Proving the ground-state spin of a seven-site cluster with 14 bonds as the repulsion varies

The seven sites have one orbital each, and the 14 bonds are 1–2–…–7, 1–4, 1–6, 1–7, 2–7, 3–7, 4–6, 4–7 and 5–7. The Hamiltonian is H = −t Σ hᵢⱼ + Σ εᵢnᵢ + U Σ nᵢ↑nᵢ↓, where hᵢⱼ = Σσ (c†ᵢσ cⱼσ + h.c.) hops along a bond. Here t = −1, so energies are in units of |t|. The site energy εᵢ is 1 on site 5, and 0 elsewhere.

E(S) is the finite model's lowest energy with six electrons and total spin S. Which spin is lowest at each point of 8 ≤ U ≤ 24?

Lower bounds are rounded down, intervals where the spin is proved are rounded inwards, and those that contain a crossing outwards. Percentages come from the printed intervals.

The one-electron levels are −2.112, −1.512, −1.145, −0.282, 0.322, 1.390 and 4.339, so six free electrons close a shell below a gap of 0.863. Values on a grid prove nothing in between, but each E is a minimum of functions linear in U, and so is concave. It therefore lies above the chord through any two lower bounds, between their points, and below the straight line ⟨H(U)⟩ of any one trial state, whose slope is that state's number of doubly occupied sites. The lower bounds below come from verified Cholesky factorizations (the numbers of multiplets are 490 for S = 0 and 588 for S = 1; 0.7 s in all), and the lines from the lowest state at each point, rounded upwards.

U | E(0) ≥ | line above E(0) | E(1) ≥ | line above E(1) | other spins ≥
8 | −4.3208 | −5.8371 + 0.1896U | −4.1906 | −5.4326 + 0.1553U | −3.9009
10 | −4.0088 | −5.2882 + 0.128U | −3.9420 | −4.929 + 0.0988U | −3.7408
12 | −3.7927 | −4.8859 + 0.0912U | −3.7799 | −4.5759 + 0.0664U | −3.6353
13 | −3.7083 | −4.7244 + 0.0782U | −3.7191 | −4.4422 + 0.0557U | −3.5951
16 | −3.5167 | −4.3506 + 0.0522U | −3.5860 | −4.153 + 0.0355U | −3.5063
24 | −3.2382 | −3.7948 + 0.0232U | −3.4008 | −3.7641 + 0.0152U | −3.3876

The lines above E(1) from U = 16 and 24 meet at U ≈ 19.158, at a height of −3.4729. The nearest rival chord, under the other spins, is at −3.4594 there and clears both ends too, so S = 1 on that whole interval. Between U = 12 and 13, the chord under E(1) minus the line −4.8859 + 0.0912U above E(0) goes from 0.0116 to −0.0188, which gives S = 0 from 12 up to 12.38. Between U = 13 and 12, the chord under E(0) minus the line −4.4422 + 0.0557U above E(1) goes from 0.0098 to −0.0189, which gives S = 1 from 13 down to 12.66. The points were chosen one at a time, each near the middle of a long stretch that was still open. Using every interval's chords and the lines from its two ends, they decide this much:

point added | proved | share of the range left open
8 and 24 | S = 0 on (8, 8.92); S = 1 on (23.31, 24) | 90%
16 | S = 0 on (8, 9.13); S = 1 on (14.95, 24) | 36%
12 | S = 0 on (8, 9.49) and (10.99, 12.27); S = 1 on (13.97, 24) | 20%
13 | S = 0 on (8, 9.49) and (10.99, 12.38); S = 1 on (12.66, 24) | 11%
10 | S = 0 on (8, 12.38); S = 1 on (12.66, 24) | 1.8%

The singlet and the triplet cross somewhere in 12.38 ≤ U ≤ 12.66. At U = 13 their lines' slopes are 0.0782 and 0.0557, so raising U favours the triplet.